Casimir inequalities for the spin-(1, ½, ½, ½) Heisenberg chain of corner-sharing triangular bipyramids

Each cell n ∈ ℤ has spins aₙ, bₙ, cₙ and dₙ of lengths 1, ½, ½ and ½ (ħ = 1), and

H = Σₙ [aₙ·bₙ + aₙ·cₙ + aₙ·dₙ + bₙ·aₙ₊₁ + cₙ·aₙ₊₁ + dₙ·aₙ₊₁ − bₙ·cₙ − bₙ·dₙ − cₙ·dₙ].

Bound the ground-state energy per cell, e, in exact rationals by adding angular momenta.

Bounds and percentage ranges are rounded outwards (lower ends down, upper ends up). The gap and percentages come from the printed bounds.

Averaged over n, let x = ⟨aₙ·bₙ + aₙ·cₙ + aₙ·dₙ + bₙ·aₙ₊₁ + cₙ·aₙ₊₁ + dₙ·aₙ₊₁⟩/6 and y = ⟨bₙ·cₙ + bₙ·dₙ + cₙ·dₙ⟩/3, so that e = 6x − 3y. A block here is two groups of spins, with one coupling inside each and one between them. The pairs in a group of total length A add up to [A(A + 1) − Σs(s + 1)]/2, and groups of lengths A ≥ B have a scalar product in [−B(A + 1), AB]. A block's lowest level, averaged over its images under the lattice's symmetries, is a linear inequality on the means, and a linear program combines these.

Single bonds give x ≥ −1 and y ≤ 1/4, so e ≥ −6 − 3/4 = −27/4 = −6.75.

Blocks of three spins:
- b₁·(a₁ + a₂) ≥ −½×(2 + 1), so x ≥ −3/4 (the last optimum had −1).
Then e = 6x − 3y ≥ −9/2 − 3/4 = −21/4 = −5.25. An optimal point is x = −3/4, y = 1/4. Such blocks of four or five gain nothing in x and y alone.

Blocks of six spins:
- a₂·(b₁ + c₁ + d₁ + b₂ + c₂) ≥ −1×(5/2 + 1), so x ≥ −7/10 (was −3/4).
Then e = 6x − 3y ≥ −21/5 − 3/4 = −99/20 = −4.95. An optimal point is x = −7/10, y = 1/4.

All two-group blocks of up to six among seven consecutive spins (ordered a₁, b₁, c₁, d₁, a₂, …), with 7 unknowns, stay at −99/20.

From above, take products of blocks in which two groups at full length are coupled to their least total spin. The projection theorem gives the moments, and a bond between blocks has their product. Periods of 1 and 2 cells were searched.
- Single spins, repeated every cell: point a₁ up and b₁, c₁, d₁ down. Then x = −1/2 and y = 1/4, so e ≤ −15/4 = −3.75.
- Pairs: nothing lower was found.
- Up to four spins: nothing lower was found.

Numerically, locally translation-invariant density matrices on 10 spins certify e ≥ −4.685 (0.9 s for the best cluster tried), and a matrix-product state of bond dimension 32 certifies e ≤ −4.611 (0.6 s). The gap between the rational bounds −99/20 and −15/4 is 1.20, about 26% of |e| ≈ 4.611. By the numerical bounds, the rational lower bound's own error is 22 to 29% of that gap.

The matrix-product state has x = −0.64365 and y = 0.25000 (uncertified). Its excess over −99/20 is the sum of each inequality's slack times its multiplier:

inequality | slack | multiplier | product
x ≥ −7/10 | 0.05635 | 6 | 0.3381
y ≤ 1/4 | 0.00000 | 3 | 0.0000

These products, from the rounded means, add up to 0.3381.